Frustration among twelve commuting Pauli strings on five qubits

Each site has a spin ½ with Pauli matrices X, Y, Z, and a string is a product of these. Using the relations among its commuting terms, find the lowest eigenvalue E₀ of
  (a) H = Z₁Z₄ − Z₃Z₅ − Z₁X₂Z₃ − X₁Y₂Y₄ + Z₁X₂Z₅ − X₂Z₃Z₄ − Y₂X₃X₅ − X₂Z₄Z₅ + Y₁Z₂Y₄Z₅ − Z₁Z₃Z₄Z₅ − X₁X₃Y₄X₅ − Y₁X₃X₄X₅
  (b) H = Z₁Z₄ + 3Z₃X₅ − Z₁Z₂Z₃ − Y₁Y₂X₄ − 3X₁Y₂Y₄ − 3Z₂Z₃Z₄ − 2Y₂X₃Z₅ − Z₂Z₄X₅ + 3Z₁X₂Y₃Z₅ − 3X₁X₃Y₄Z₅ − 3Y₁X₃X₄Z₅ − 2X₂X₃Z₄Y₅
  (c) H = −Z₁Z₄ − Z₃X₅ − Y₁Y₂X₄ − Z₁Z₂X₅ − Z₂Z₃Z₄ + Y₂X₃Y₅ − Y₂Y₃Z₅ + X₁X₂Z₃X₄ + X₁X₂X₄X₅ + Y₁Y₃X₄Z₅ − X₁X₃Y₄Y₅ − X₂X₃Z₄Z₅
  (d) H = −2X₁Z₄ − 2Z₃X₅ − 2Z₁Y₂Y₄ − 2X₁X₂X₅ − X₂Z₃Z₄ − Y₂X₃Y₅ + Y₂Y₃Z₅ − 2X₂Z₄X₅ − 2Y₁Z₂Z₃Y₄ + 2Z₁Z₂X₄X₅ + 2Z₁X₃Y₄Y₅ + 2Y₁X₃X₄Y₅

(a) Give each string the sign that H favours: g₁ = −Z₁Z₄, g₂ = Z₃Z₅, g₃ = Z₁X₂Z₃, g₄ = X₁Y₂Y₄, g₅ = −Z₁X₂Z₅, g₆ = X₂Z₃Z₄, g₇ = Y₂X₃X₅, g₈ = X₂Z₄Z₅, g₉ = −Y₁Z₂Y₄Z₅, g₁₀ = Z₁Z₃Z₄Z₅, g₁₁ = X₁X₃Y₄X₅, g₁₂ = Y₁X₃X₄X₅. With the projectors uₖ = (1 − gₖ)/2,
  H = −12 + 2u₁ + 2u₂ + 2u₃ + 2u₄ + 2u₅ + 2u₆ + 2u₇ + 2u₈ + 2u₉ + 2u₁₀ + 2u₁₁ + 2u₁₂.

Where a product is −1, at least one factor is −1. Among the frustrated products are
  g₁g₁₁g₁₂ = (−Y₁X₃X₄X₅)(Y₁X₃X₄X₅) = −1, so u₁ + u₁₁ + u₁₂ ≥ 1
  g₅g₆g₁₀ = (−Z₁Z₃Z₄Z₅)(Z₁Z₃Z₄Z₅) = −1, so u₅ + u₆ + u₁₀ ≥ 1
With weights 2 and 2 they add up to 2u₁ + 2u₅ + 2u₆ + 2u₁₀ + 2u₁₁ + 2u₁₂ ≥ 4. No coefficient exceeds H's, so E₀ ≥ −12 + 4 = −8.

The strings g₁, g₂, g₃, g₄ and g₇ are independent, so some state has g₁ = −1, g₂ = g₃ = g₄ = g₇ = 1. In it
  g₅ = −g₂g₃ = −1
  g₆ = −g₁g₃ = 1
  g₈ = −g₁g₂g₃ = 1
  g₉ = g₂g₃g₄ = 1
  g₁₀ = −g₁g₂ = 1
  g₁₁ = g₄g₇ = 1
  g₁₂ = −g₁g₄g₇ = 1
It pays for g₁ and g₅, and has energy −12 + 2 + 2 = −8. The bounds meet, so E₀ = −8.

(b) Let g₁ = −Z₁Z₄, g₂ = −Z₃X₅, g₃ = Z₁Z₂Z₃, g₄ = Y₁Y₂X₄, g₅ = X₁Y₂Y₄, g₆ = Z₂Z₃Z₄, g₇ = Y₂X₃Z₅, g₈ = Z₂Z₄X₅, g₉ = −Z₁X₂Y₃Z₅, g₁₀ = X₁X₃Y₄Z₅, g₁₁ = Y₁X₃X₄Z₅, g₁₂ = X₂X₃Z₄Y₅. Then
  H = −26 + 2u₁ + 6u₂ + 2u₃ + 2u₄ + 6u₅ + 6u₆ + 4u₇ + 2u₈ + 6u₉ + 6u₁₀ + 6u₁₁ + 4u₁₂.

Among the frustrated products are
  g₁g₁₀g₁₁ = (−Y₁X₃X₄Z₅)(Y₁X₃X₄Z₅) = −1, so u₁ + u₁₀ + u₁₁ ≥ 1
  g₂g₆g₈ = (−Z₂Z₄X₅)(Z₂Z₄X₅) = −1, so u₂ + u₆ + u₈ ≥ 1
  g₃g₇g₉ = (Z₁X₂Y₃Z₅)(−Z₁X₂Y₃Z₅) = −1, so u₃ + u₇ + u₉ ≥ 1
  g₄g₆g₉g₁₀ = (Y₁X₂Z₃Y₄)(−Z₁X₂Y₃Z₅)(X₁X₃Y₄Z₅) = (−X₁X₃Y₄Z₅)(X₁X₃Y₄Z₅) = −1, so u₄ + u₆ + u₉ + u₁₀ ≥ 1
  g₅g₆g₉g₁₁ = (−X₁X₂Z₃X₄)(−Z₁X₂Y₃Z₅)(Y₁X₃X₄Z₅) = (−Y₁X₃X₄Z₅)(Y₁X₃X₄Z₅) = −1, so u₅ + u₆ + u₉ + u₁₁ ≥ 1
With weights 2, 2, 2, 2 and 2 they add up to 2u₁ + 2u₂ + 2u₃ + 2u₄ + 2u₅ + 6u₆ + 2u₇ + 2u₈ + 6u₉ + 4u₁₀ + 4u₁₁ ≥ 10, so E₀ ≥ −26 + 10 = −16.

The strings g₁, g₂, g₃, g₄ and g₇ are independent, so some state has g₁ = −1, g₂ = g₃ = g₄ = g₇ = 1. In it
  g₅ = −g₁g₄ = 1
  g₆ = −g₁g₃ = 1
  g₈ = g₁g₂g₃ = −1
  g₉ = −g₃g₇ = −1
  g₁₀ = −g₁g₄g₇ = 1
  g₁₁ = g₄g₇ = 1
  g₁₂ = −g₁g₂g₃g₇ = 1
It pays for g₁, g₈ and g₉, and has energy −26 + 2 + 2 + 6 = −16. The bounds meet, so E₀ = −16.

(c) Let g₁ = Z₁Z₄, g₂ = Z₃X₅, g₃ = Y₁Y₂X₄, g₄ = Z₁Z₂X₅, g₅ = Z₂Z₃Z₄, g₆ = −Y₂X₃Y₅, g₇ = Y₂Y₃Z₅, g₈ = −X₁X₂Z₃X₄, g₉ = −X₁X₂X₄X₅, g₁₀ = −Y₁Y₃X₄Z₅, g₁₁ = X₁X₃Y₄Y₅, g₁₂ = X₂X₃Z₄Z₅. Then
  H = −12 + 2u₁ + 2u₂ + 2u₃ + 2u₄ + 2u₅ + 2u₆ + 2u₇ + 2u₈ + 2u₉ + 2u₁₀ + 2u₁₁ + 2u₁₂.

Among the frustrated products are
  g₃g₇g₁₀ = (Y₁Y₃X₄Z₅)(−Y₁Y₃X₄Z₅) = −1, so u₃ + u₇ + u₁₀ ≥ 1
  g₅g₆g₈g₁₁ = (−X₂Y₃Z₄Y₅)(−X₁X₂Z₃X₄)(X₁X₃Y₄Y₅) = (−X₁X₃Y₄Y₅)(X₁X₃Y₄Y₅) = −1, so u₅ + u₆ + u₈ + u₁₁ ≥ 1
With weights 2 and 2 they add up to 2u₃ + 2u₅ + 2u₆ + 2u₇ + 2u₈ + 2u₁₀ + 2u₁₁ ≥ 4, so E₀ ≥ −12 + 4 = −8.

The strings g₁, g₂, g₃, g₄ and g₆ are independent, so some state has g₁ = g₂ = g₃ = g₄ = 1, g₆ = −1. In it
  g₅ = g₁g₂g₄ = 1
  g₇ = g₂g₆ = −1
  g₈ = g₂g₃g₄ = 1
  g₉ = g₃g₄ = 1
  g₁₀ = −g₂g₃g₆ = 1
  g₁₁ = −g₁g₃g₆ = 1
  g₁₂ = −g₁g₄g₆ = 1
It pays for g₆ and g₇, and has energy −12 + 2 + 2 = −8. The bounds meet, so E₀ = −8.

(d) Let g₁ = X₁Z₄, g₂ = Z₃X₅, g₃ = Z₁Y₂Y₄, g₄ = X₁X₂X₅, g₅ = X₂Z₃Z₄, g₆ = Y₂X₃Y₅, g₇ = −Y₂Y₃Z₅, g₈ = X₂Z₄X₅, g₉ = Y₁Z₂Z₃Y₄, g₁₀ = −Z₁Z₂X₄X₅, g₁₁ = −Z₁X₃Y₄Y₅, g₁₂ = −Y₁X₃X₄Y₅. Then
  H = −21 + 4u₁ + 4u₂ + 4u₃ + 4u₄ + 2u₅ + 2u₆ + 2u₇ + 4u₈ + 4u₉ + 4u₁₀ + 4u₁₁ + 4u₁₂.

Among the frustrated products are
  g₁g₁₁g₁₂ = (Y₁X₃X₄Y₅)(−Y₁X₃X₄Y₅) = −1, so u₁ + u₁₁ + u₁₂ ≥ 1
  g₃g₈g₁₀ = (Z₁Z₂X₄X₅)(−Z₁Z₂X₄X₅) = −1, so u₃ + u₈ + u₁₀ ≥ 1
With weights 4 and 4 they add up to 4u₁ + 4u₃ + 4u₈ + 4u₁₀ + 4u₁₁ + 4u₁₂ ≥ 8, so E₀ ≥ −21 + 8 = −13.

The strings g₁, g₂, g₃, g₄ and g₆ are independent, so some state has g₁ = g₂ = g₃ = g₄ = g₆ = 1. In it
  g₅ = g₁g₂g₄ = 1
  g₇ = g₂g₆ = 1
  g₈ = g₁g₄ = 1
  g₉ = g₂g₃g₄ = 1
  g₁₀ = −g₁g₃g₄ = −1
  g₁₁ = −g₃g₆ = −1
  g₁₂ = g₁g₃g₆ = 1
It pays for g₁₀ and g₁₁, and has energy −21 + 4 + 4 = −13. The bounds meet, so E₀ = −13.